A sum of squares for a multi-spin Ising model in a transverse field on an infinite sawtooth chain

Each site has a spin ½ with Pauli matrices X, Y, Z, and a string is a product of these. H is the sum of h over all shifts of the site numbers by multiples of 2. Enclose the ground-state energy per cell, e₀, for
  (a) h = −Z₁Z₂Z₃ − 4X₁ − 2X₂
  (b) h = 2Z₁Z₂Z₃ − 2X₁ − X₂

Bounds are rounded outwards (lower ones down, upper ones up). Unless stated otherwise, percentages come from the rounded numbers as printed.

(a) Giving each term its own lowest eigenvalue, e₀ ≥ −7. The aim is to write the energy as a constant plus squares A†A, whose means cannot be negative. H is unchanged by shifts. Average the ground state over them, and write ≃ between operators that then have equal means. In A†A, two strings with real coefficients leave a cross term only if they commute, and a relative factor i reverses that. Take
  A₁ = 9Z₃Z₄Z₅ − X₄ − 9iY₃Z₄Z₅ − Z₁Z₂Z₄Z₅
    A₁†A₁ = 164 − 162X₃ − 18Z₁Z₂Z₃ + 18Y₃Y₄Z₅ ≃ 164 − 162X₁ − 18Z₁Z₂Z₃ + 18Y₁Y₂Z₃
  A₂ = 9 − 3Z₁Z₂Z₃ − 9X₂ + 2iY₁Z₂Z₃
    A₂†A₂ = 175 − 54Z₁Z₂Z₃ − 162X₂ − 12X₁ − 36Y₁Y₂Z₃
Let W = 2A₁†A₁ + A₂†A₂, and compare it with the energy term by term:
operator | coefficient in W | in 90h
Z₁Z₂Z₃ | 2·(−18) − 54 = −90 | −90
X₁ | 2·(−162) − 12 = −336 | −360
X₂ | −162 | −180
Y₁Y₂Z₃ | 2·18 − 36 = 0 | 0
1 | 2·164 + 175 = 503 | 0
So 90h ≃ W − 503 − 24X₁ − 18X₂. As ⟨W⟩ ≥ 0 and no string's mean exceeds 1 in size, e₀ ≥ (−503 − 24 − 18)/90 = −109/18 ≥ −6.0556.

For an upper bound, take the state with X₁ = X₂ = 1, repeated every two sites. Only products of the fixed strings have nonzero means, so ⟨Z₁Z₂Z₃⟩ = 0. This gives ⟨h⟩ = −4 − 2 = −6.

Hence −6.0556 ≤ e₀ ≤ −6, a gap of 0.93% of the trial energy's depth below the spectrum's mean (at 0). A ring of 12 sites gives −6.050 (uncertified). Of the unrounded lower bound's slack in that ring, in shares rounded to add up, the squares in turn hold 12%, 21%, and the leftover terms 67%.

(b) Term by term, e₀ ≥ −5. Average as before. Take
  A₁ = 4 + 4Z₁Z₂Z₃ − 3X₂ − 2iY₁Z₂Z₃
    A₁†A₁ = 45 + 32Z₁Z₂Z₃ − 24X₂ − 16X₁ + 12Y₁Y₂Z₃
  A₂ = 8 − 10X₃ + 4iZ₁Z₂Y₃ + 3iZ₃Y₄Z₅
    A₂†A₂ = 189 − 160X₃ + 80Z₁Z₂Z₃ − 60Y₃Y₄Z₅ ≃ 189 − 160X₁ + 80Z₁Z₂Z₃ − 60Y₁Y₂Z₃
Let W = 5A₁†A₁ + A₂†A₂:
operator | in W | in 120h
Z₁Z₂Z₃ | 5·32 + 80 = 240 | 240
X₁ | 5·(−16) − 160 = −240 | −240
X₂ | 5·(−24) = −120 | −120
Y₁Y₂Z₃ | 5·12 − 60 = 0 | 0
1 | 5·45 + 189 = 414 | 0
So 120h ≃ W − 414. As ⟨W⟩ ≥ 0, e₀ ≥ −3.45.

For an upper bound, start from the state with X₁ = X₂ = 1, repeated every two sites. With c = cos θ and s = sin θ, U = exp(iθG/2) has U†PU = cP + i·sPG if P anticommutes with G. Apply U, with all its repeats, for
  G = Z₁Y₂Z₃, c₁ = 12/13, s₁ = −5/13
Only products of the fixed strings have nonzero means in the starting state, so ⟨Z₁Z₂Z₃⟩ = s₁ = −5/13, ⟨X₁⟩ = c₁² = 144/169, ⟨X₂⟩ = c₁ = 12/13. This gives ⟨h⟩ = 2·(−5/13) − 2·(144/169) − 12/13 = −574/169 ≤ −3.3964.

Hence −3.45 ≤ e₀ ≤ −3.3964, a gap of 1.6% of the trial energy's depth below the spectrum's mean (at 0). A ring of 12 sites gives −3.405. The squares hold 83%, 17%.